Temple and Lehmann bounds for the Morse potential in the p wave

In the continuum in three dimensions, H = −∇² + V(r) (ħ = 1, mass ½), with V(r) = 80(12e^(−2r) − 2e^(−r)). Bound the lowest level E with ℓ = 1, using N-term polynomials in r times r² e^(−0.5r) or in r² times r² e^(−0.08r²) as reduced radial functions. Errors are relative to the binding energy.

Bounds are rounded outwards (lower ones down, upper ones up), and Temple's parameter ρ is rounded down. Errors and the gap come from the printed numbers.

Temple's bound, E ≥ ⟨H⟩ − σ²/(ρ − ⟨H⟩) with σ² = ⟨H²⟩ − ⟨H⟩², follows from (H − E)(H − ρ) ≥ 0. It needs a ρ above ⟨H⟩ and no higher than the rest of this sector's spectrum. A validated node count allows ρ = −1. For reference, node counting gives −4.060 < E < −4.059. The tables give the N-term Ritz upper bound, that state's variance and Temple bound, and Lehmann's lower bound. Brackets give errors from the middle of the node count's interval.

For u = r² e^(−0.5r), Hu/u = 2/r − 0.25 − 160e^(−r) + 960e^(−2r). ⟨1/r⟩ = 1/4 = 0.25, ⟨e^(−r)⟩ = 1/32 = 0.03125 and ⟨e^(−2r)⟩ = 1/243 ≈ 0.004115226, so ⟨H⟩ ≈ −0.799383. The square is 4/r² − 1/r + 0.0625 − 640e^(−r)/r + 80e^(−r) + 3840e^(−2r)/r + 25120e^(−2r) − 307200e^(−3r) + 921600e^(−4r), so ⟨H²⟩ ≈ 0.333 − 0.250 + 0.063 − 10.000 + 2.500 + 11.852 + 103.374 − 300.000 + 294.912 ≈ 102.78 and σ² ≈ 102.1. As ⟨H⟩ isn't below ρ, there is no lower bound yet.
With u normalized and ru added, the matrices of 1, H and H² are S ≈ [[1, 5], [5, 30]], H ≈ [[−0.799383, −5.16564], [−5.16564, −20.8313]] and G ≈ [[102.784, 91.4999], [91.4999, 128.336]]. From the unrounded entries, Ritz's equation is λ² − 1.36872λ − 2.00633 ≈ 0.
N | Ritz | its σ² | its Temple bound | Lehmann
1 | −0.79 (81%) | 102 | none | none
2 | −0.88 (78%) | 46.4 | none | none
3 | −1.5749 (61%) | 15.17 | −28.0 (590%) | −11.92 (194%)
4 | −2.292 (44%) | 11.53 | −11.22 (176%) | −9.83 (142%)
6 | −2.96 (27%) | 58.2 | −32.7 (706%) | −6.42 (58%)
8 | −3.029 (25%) | 40.8 | −23.2 (471%) | −4.82 (19%)
At N = 8 (60 ms), the Ritz state's innermost 1% of probability carries 91% of σ², and its outermost 1% carries under 1%.

For u = r² e^(−0.08r²), Hu/u = 0.8 − 0.0256r² − 160e^(−r) + 960e^(−2r). ⟨r²⟩ = 125/8 = 15.625, ⟨e^(−r)⟩ ≈ 0.04402273 and ⟨e^(−2r)⟩ ≈ 0.004934074, so ⟨H⟩ ≈ −1.90693. The square is 0.64 − 0.04096r² + 0.00065536r⁴ − 256e^(−r) + 8.192r²e^(−r) + 27136e^(−2r) − 49.152r²e^(−2r) − 307200e^(−3r) + 921600e^(−4r), so ⟨H²⟩ ≈ 0.64 − 0.64 + 0.22 − 11.27 + 2.73 + 133.89 − 0.97 − 299.96 + 254.55 ≈ 79.19 and σ² ≈ 75.55. Temple subtracts 75.55/0.9069 ≈ 83.31.
Adding r²u gives S ≈ [[1, 15.625], [15.625, 341.797]], H ≈ [[−1.90693, −30.5549], [−30.5549, −406.543]] and G ≈ [[79.1882, 156.709], [156.709, 1261.13]]. From the unrounded entries, Ritz's equation is λ² + 1.05968λ − 1.62153 ≈ 0. Lehmann's bound, the best Temple bound in the span, is the root below ρ of det(G − ρH − λ(H − ρS)), here λ² − 12.2532λ − 305.327 ≈ 0.
N | Ritz | its σ² | its Temple bound | Lehmann
1 | −1.906 (53%) | 75.55 | −85.3 (2000%) | −85.3 (2000%)
2 | −1.909 (53%) | 69.5 | −78.4 (1830%) | −12.39 (205%)
3 | −2.31 (43%) | 28.8 | −24.3 (499%) | −5.26 (30%)
4 | −2.809 (31%) | 12.26 | −9.59 (136%) | −4.69 (16%)
6 | −3.52 (13%) | 4.765 | −5.42 (34%) | −4.62 (14%)
8 | −3.80 (6.4%) | 10.0 | −7.38 (82%) | −4.47 (10%)
At N = 8 (1.6 s), the Ritz state's innermost 1% of probability carries 86% of σ², and its outermost 1% carries 3%.

With ρ = −1, the tables give at best −4.47 ≤ E ≤ −3.80, a gap of 17%.